The shared triton in the enethiol of dithiomalonaldehyde

In the enethiol of dithiomalonaldehyde (SMILES S=C/C=C\S), let x be the part of the nuclei's displacement that changes sign when the triton moves from one S to the other, and y the accompanying part that does not, in mass-weighted units of 0.650 and 0.785 √u Å. In cm⁻¹, on the whole plane,

H = −39.9 ∂²/∂x² − 27.3 ∂²/∂y² + V(x) + 1650(y − x²)², V = −1267.7x² + 584.5x⁴.

The surface was fitted to MP2/def2-TZVP energies near the valley, for |x| ≤ 1.25 (rms error 70 cm⁻¹); the rounded numbers define H. With other modes frozen and an approximate barrier, its splittings can be far from the molecule's. Bound the lowest levels that are even and odd in x, E₀ and E₁, and δ = E₁ − E₀. All claims are about this model, not about experiment.

Bounds, including intermediate ones, derived ones and any figure marked "at least", are rounded outwards (lower ones down, upper ones up). Percentages and values of δ come from the printed numbers.

The valley y = x² has minima of −687.4 at x = ±1.041. At each x, the motion in y is an oscillator with ground energy √(27.3·1650) ≥ 212.238. Replacing it by that number lowers H (Brattsev and Epstein's form of the Born–Oppenheimer bound). The remaining −39.9 d²/dx² + V has certified levels above −396.525 and −385.953, so E₀ and E₁ are at least −184.287 and −173.715.

The same oscillator state, f(x)exp(−a(y − x²)²/2) with a = √(1650/27.3), gives Born and Huang's upper bounds. Its dependence on x adds 2·39.9·ax² ≤ 620.4x² to V, and the levels are at most 177.984 and 289.509. Holding the Gaussian at y = 0.75 instead turns V into 928.125 − 3742.7x² + 2234.5x⁴, and gives 91.016 and 94.430.

For a convergent lower bound, set aside 0.2 of the spring as a fixed oscillator:

1650(y − x²)² = 330(y − 0.75)² + 1320S² − (330/0.8)(x² − 0.75)², S = y − 0.75 − (x² − 0.75)/0.8.

V plus the negative term is about −6424.031 + 1415.05x² + 172(x² − 6)². So H is two oscillators, with quanta 475.23 and 189.83, plus squares. Bazley and Fox's S² ≥ SPS, with P the projector on products of N states in x, of one parity, and L in y, and the like for the other square, leaves a finite matrix. The upper ends are Ritz values in (N + 1) × (L + 1) states. Past 8 × 6, each row is the tightest on E₀ of three sizes tried.

N × L | E₀ | E₁ | δ | time
3 × 2 | [−2878, 27] | [−2403, 39] | [−2430, 2917] | 30 ms
4 × 3 | [−1746, 9] | [−1280, 22] | [−1289, 1768] | 30 ms
6 × 4 | [−14, 2] | [6, 17] | [4, 31] | 30 ms
8 × 6 | [−0.21, 0.57] | [15.00, 15.62] | [14.4, 15.9] | 40 ms
11 × 8 | [0.409, 0.450] | [15.493, 15.523] | [15.043, 15.114] | 70 ms
15 × 11 | [0.4409, 0.4420] | [15.51716, 15.51775] | [15.0751, 15.0769] | 200 ms

This passes the adiabatic lower bound at 6 × 4. Relative to the zero-point energy 688, that bound is off by 27%, Born and Huang's by 26% and the fixed Gaussian's by 13%. For this model of the enethiol of dithiomalonaldehyde with a triton, the best bounds above give 15.0751 ≤ δ ≤ 15.0769. Differences of one-sided bounds are not bounds: the valley alone gives δ ≈ 10.572 (too low), Born and Huang's state gives δ ≈ 111.525 (too high) and the fixed Gaussian gives δ ≈ 3.414 (too low). E₀ lies below the saddle's energy plus the zero-point energy in y, by at least 210.

Gaps and ratios use the printed bounds unless stated. Intermediate decimals and uncertified values are each rounded from full precision.